Freezing one spin at a time: a lower bound for a 15-site piece of the square lattice in the Hubbard model

The sites, with one orbital each, lie on a square grid:

 1   2   3       4   5
 6   7   8   9  10  11
    12      13  14
    15

The 18 nearest-neighbour bonds are 1–2–3, 4–5, 6–7–8–9–10–11, 13–14, 1–6, 2–7, 3–8, 4–10, 5–11, 7–12, 9–13, 10–14 and 12–15. The Hamiltonian is H = −t Σ hᵢⱼ + U Σ nᵢ↑nᵢ↓, where hᵢⱼ = Σσ (c†ᵢσ cⱼσ + h.c.) hops along a bond. Here t = 1 and U = 1, so energies are in units of t.

We bound E₀, the lowest energy of this finite lattice model with 14 electrons, from below using only 15×15 matrices.

Bounds are rounded outwards (lower ones down, upper ones up), unless marked “about”. Gaps and percentages come from the printed numbers.

The one-electron levels are ±2.685, ±2.405, ±1.520, ±1.187, ±1.039, ±0.452 and 0 (three times), so 14 free electrons leave an open shell, with two in the three orbitals at 0. Minimizing the one-body part and the interaction separately gives about −18.58. From above, the best determinant found, which breaks spin symmetry with |n↑ − n↓| up to 0.57, gives −15.526 and a matrix-product state of bond dimension 200 gives E₀ ≤ −15.772, a correlation energy of 0.246.

Every multiplet has a state with seven electrons of each spin. Write H = H↑ + H↓, where H↑ has the up spins' one-body terms and half of the interaction. The down electrons don't move in H↑ (a Falicov–Kimball model), so its minimum is found by freezing them on seven sites, raising those by 0.5, and filling the lowest seven levels. H↓ has the same minimum. There are 6,435 patterns, in 4,719 symmetry classes, and all were bounded in interval arithmetic in 0.3 s. These are the lowest eight and the highest two. A bond is cut if just one of its ends holds a frozen electron.

frozen on | equivalent patterns | bonds cut | moving electrons there | energy ≥
{1, 4, 7, 9, 11, 14, 15} | 1 | 16 | 2.01 | −8.1630
{3, 4, 7, 9, 11, 14, 15} | 1 | 16 | 2.01 | −8.1416
{1, 3, 4, 9, 11, 14, 15} | 1 | 14 | 2.02 | −8.1400
{1, 3, 4, 7, 11, 14, 15} | 1 | 15 | 2.03 | −8.1375
{1, 3, 4, 7, 9, 11, 14} | 1 | 17 | 2.05 | −8.1333
{1, 3, 4, 7, 9, 11, 15} | 1 | 16 | 2.05 | −8.1328
{2, 4, 5, 6, 10, 11, 13} | 1 | 9 | 2.15 | −8.1287
{2, 4, 5, 8, 10, 11, 13} | 1 | 10 | 2.19 | −8.1174
{2, 3, 6, 7, 8, 9, 12} | 1 | 5 | not unique | −7.7110
{2, 3, 6, 8, 9, 12, 15} | 1 | 8 | not unique | −7.7041

With {1, 4, 7, 9, 11, 14, 15} frozen, the filled levels are −2.488, −2.181, −1.297, −1.017, −0.871, −0.309 and 0, and the next is 0.500. Before rounding, the filled levels add up to the table's first energy, so E₀ ≥ 2×(−8.1630) = −16.3260. That closes 80% of the distance from −18.58 to the upper bound and leaves 225% of the correlation energy.

Nothing yet makes the frozen and the moving electrons share one density, as the two spins do at Sᶻ = 0 in any multiplet. Adding Σ wᵢ(nᵢ↑ − nᵢ↓) to H↑ and subtracting it from H↓ leaves H unchanged, and keeps the halves mirror images. A moving electron now pays wᵢ and a frozen one −wᵢ. The table gives mean densities per spin and site for the pattern above, each rounded on its own, and tuned values of w, with w₁ = 0.

equivalent sites | frozen | moving | trial state | w
1 | 1 | 0.32 | 0.41 | 0
2 | 0 | 0.57 | 0.49 | 0.03
3 | 0 | 0.48 | 0.50 | 0.04
4, 11 | 1 | 0.22 | 0.50 | −0.04
5 | 0 | 0.72 | 0.50 | −0.02
6 | 0 | 0.59 | 0.49 | 0.03
7 | 1 | 0.34 | 0.41 | 0.01
8 | 0 | 0.60 | 0.48 | 0.05
9 | 1 | 0.32 | 0.41 | 0
10 | 0 | 0.70 | 0.50 | −0.01
12 | 0 | 0.60 | 0.48 | 0.05
13 | 0 | 0.72 | 0.49 | −0.02
14 | 1 | 0.30 | 0.42 | 0
15 | 1 | 0.29 | 0.42 | 0

lowest patterns now | bonds cut | filled levels' sum ≥ | Σw over the pattern | energy ≥
{3, 5, 7, 8, 10, 13, 15} | 14 | −8.0095 | 0.05 | −8.0595
{1, 3, 5, 7, 8, 10, 15} | 14 | −7.9884 | 0.07 | −8.0584
{1, 3, 5, 7, 10, 13, 15} | 17 | −8.0577 | 0 | −8.0577
{1, 3, 7, 8, 10, 13, 15} | 14 | −7.9869 | 0.07 | −8.0569
{3, 4, 7, 9, 11, 12, 14} | 15 | −8.0355 | 0.02 | −8.0555
{3, 5, 7, 9, 10, 12, 14} | 13 | −7.9851 | 0.07 | −8.0551

So E₀ ≥ 2×(−8.0595) = −16.1190, and the gap shrinks by 37%, to 141% of the correlation energy. For other U and electron numbers N the same steps give:

U | N | a lowest pattern at w = 0 | bonds cut | E₀ ≥ | with tuned w | E₀ ≤ (determinant)
−4 | 14 | {2, 5, 6, 8, 10, 12, 13} | 18 | −38.764 | −38.456 | −35.810
0.5 | 14 | {1, 4, 7, 9, 11, 14, 15} | 16 | −17.391 | −17.272 | −17.041
2 | 14 | {1, 4, 7, 9, 11, 14, 15} | 16 | −14.521 | −14.217 | −12.628
4 | 14 | {1, 3, 4, 9, 11, 14, 15} | 14 | −11.986 | −11.546 | −8.680
8 | 14 | {1, 3, 4, 9, 11, 14, 15} | 14 | −9.225 | −8.660 | −5.425
16 | 14 | {1, 3, 4, 9, 11, 14, 15} | 14 | −6.973 | −6.529 | −3.784
1 | 8 | {1, 3, 6, 14} | 6 | −14.999 | −14.788 | −14.483
1 | 10 | {2, 4, 11, 14, 15} | 10 | −16.452 | −16.210 | −15.961
1 | 12 | {4, 7, 10, 11, 13, 15} | 11 | −16.814 | −16.416 | −16.076
1 | 16 | {2, 3, 5, 6, 8, 10, 12, 13} | 16 | −15.326 | −15.119 | −14.526
1 | 18 | {1, 2, 3, 5, 6, 8, 9, 12, 14} | 11 | −13.814 | −13.416 | −13.076
1 | 20 | {1, 3, 5, 6, 7, 8, 9, 10, 12, 13} | 10 | −11.452 | −11.210 | −10.961